How a potential on O1 polarizes the rest of 2-borylfuran

2-Borylfuran, C₄H₅BO, is the planar ring O–C(BH₂)–CH–CH–CH, numbered 1 to 5 in that order, with B6 on C2. The ring atoms lie on a circle in the yz plane, with z pointing from its centre to O1 and numbers increasing from +z towards +y, and outside bonds are radial (120° angles within substituents). It has O1–C2 = 1.37, C2–C3 = 1.40, C3–C4 = 1.42, C4–C5 = 1.38, C5–O1 = 1.33, C2–B6 = 1.51, B–H = 1.19 and C–H = 1.09 Å. Ĥ is the Coulomb Hamiltonian of 6 π electrons (36 more are frozen) in 6 orbitals: π₁² π₂² π₃² of Hartree–Fock (RHF) in cc-pVDZ, and the 3 virtual π combinations closest to the STO-3G space. Its rounded integrals define a finite-basis problem, not the continuum one. Energies are in Eh, with totals counted from E(RHF) = −253.906 Eh. The Fock levels are π₁ −0.641 (62% on O1), π₂ −0.400, π₃ −0.327 (37% on C2), π₄ 0.150 (47% on B6), π₅ 0.303 and π₆ 0.384 (33% on C2). Percentages are uncertified weights of orbitals on atoms and, below, of vectors in excitations i → a of the RHF determinant (only the largest are listed).

ψ is the lowest of 175 ¹A′ states (in Cs), with energy E₀. Let O_b be the number of π electrons on atom b, in Löwdin-orthogonalized projections of the valence STO-3G functions. Adding −εO_a to Ĥ, where a is O1, changes ⟨O_b⟩ by εR_b to first order. Bound R_b, first when b is C5. Bounds are rounded outwards. Widths are taken from the printed bounds; other table entries, intermediate steps and diagnostics use unrounded values.

As an exception, the self-response's ratio to the uncoupled one comes from the printed numbers. Its range is rounded outwards.

R_b = 2⟨f|K⁻¹|g⟩, where K = Ĥ − E₀, and f and g are the parts of O_aψ and O_bψ orthogonal to ψ. An untimed diagonalization, then verified, supplies ψ and the gap in K ⪰ Δ for each symmetry in which f has a part:
symmetry | states | lowest state | Δ | f consists of | ‖f‖ | ‖g‖ | ⟨f, g⟩
¹A′ | 174 | 48% π₃ → π₄ | 0.268 | 32% π₁ → π₄ and 30% π₁ → π₅ | 0.4834 | 0.6023 | −0.1052

For any x and y, with residuals r = f − Kx and s = g − Ky, J = ⟨f, y⟩ + ⟨x, s⟩ is off by ⟨r|K⁻¹|s⟩. As ‖2K⁻¹ − 1/Δ‖ ≤ 1/Δ, R_b lies in 2J + (⟨r, s⟩ ± ‖r‖‖s‖)/Δ (Barnsley–Robinson). With x = y = 0 this is (−0.1052 ± 0.4834×0.6023)/0.268 ≈ [−1.48, 0.70]. Taking x = f/ω, with f's mean excitation energy ω = 0.527, and y likewise, gives −0.3231 + (−0.004444 ± 0.1402×0.1632)/0.268 ≈ [−0.43, −0.25]. Later rows make J stationary in larger spaces: the span of O_cψ over all atoms c, or excitations of the determinant. Widths are relative to the uncertified R_b = −0.318.
x and y | dimension | ms | 2J | centre shift | ± | R_b | relative width | R_a
x = y = 0 | 0 | 0.7 | 0 | −0.393 | 1.086 | [−1.48, 0.70] | 686% | [0.00, 1.75]
x ∝ f, y ∝ g | 1 | 0.7 | −0.323 | −0.017 | 0.085 | [−0.43, −0.25] | 57% | [0.88, 1.04]
span of all O_cψ | 5 | 1 | −0.317 | −0.005 | 0.077 | [−0.40, −0.24] | 50% | [0.89, 1.04]
singles | 9 | 1 | −0.294 | −0.089 | 0.393 | [−0.78, 0.01] | 248% | [0.74, 1.58]
up to doubles | 54 | 1 | −0.312 | −0.025 | 0.168 | [−0.51, −0.16] | 110% | [0.90, 1.19]
up to triples | 119 | 1 | −0.3178 | −5×10⁻⁵ | 0.0144 | [−0.333, −0.303] | 9.4% | [0.955, 1.001]
up to quadruples | 164 | 2 | −0.317519 | 0.000028 | 0.000358 | [−0.31785, −0.31713] | 0.23% | [0.96128, 0.96210]
up to quintuples | 173 | 2 | −0.317513 | 0.0000098 | 0.0000098 | [−0.317513, −0.317493] | 0.0063% | [0.961367, 0.961448]

2J is no bound off the diagonal: it is too high in the row 'singles' and too low in 'x ∝ f, y ∝ g'. The 5 vectors made from the correlated ψ give an interval 2.2 times narrower than the 54 excitations of the determinant.

For all atoms, beside the uncertified sum over uncoupled RHF orbitals:
b | bonds from O1 | ⟨f, g⟩ | uncoupled | x ∝ f, y ∝ g | span of all O_cψ | up to quintuples | first of all the trial spaces to fix the sign
O1 | 0 | 0.2337 | 0.649 | [0.88, 1.04] | [0.89, 1.04] | [0.961367, 0.961448] | x ∝ f, y ∝ g
C2 | 1 | −0.0890 | −0.136 | [−0.44, −0.25] | [−0.44, −0.26] | [−0.346681, −0.346661] | x ∝ f, y ∝ g
C5 | 1 | −0.1052 | −0.234 | [−0.43, −0.25] | [−0.40, −0.24] | [−0.317513, −0.317493] | x ∝ f, y ∝ g
C3 | 2 | −0.0156 | −0.158 | [−0.19, −0.02] | [−0.18, −0.04] | [−0.114482, −0.114477] | x ∝ f, y ∝ g
C4 | 2 | −0.0170 | −0.124 | [−0.17, −0.04] | [−0.17, −0.05] | [−0.107777, −0.107769] | x ∝ f, y ∝ g
B6 | 2 | −0.0068 | 0.003 | [−0.13, 0.01] | [−0.116, −0.030] | [−0.07505, −0.07491] | span of all O_cψ

Alternation of the sign with the number of bonds provably fails at C3, C4 and B6. The uncoupled estimate has the wrong sign at B6. By the best bounds on R_a, the self-response is 1.48 to 1.49 times the uncoupled one.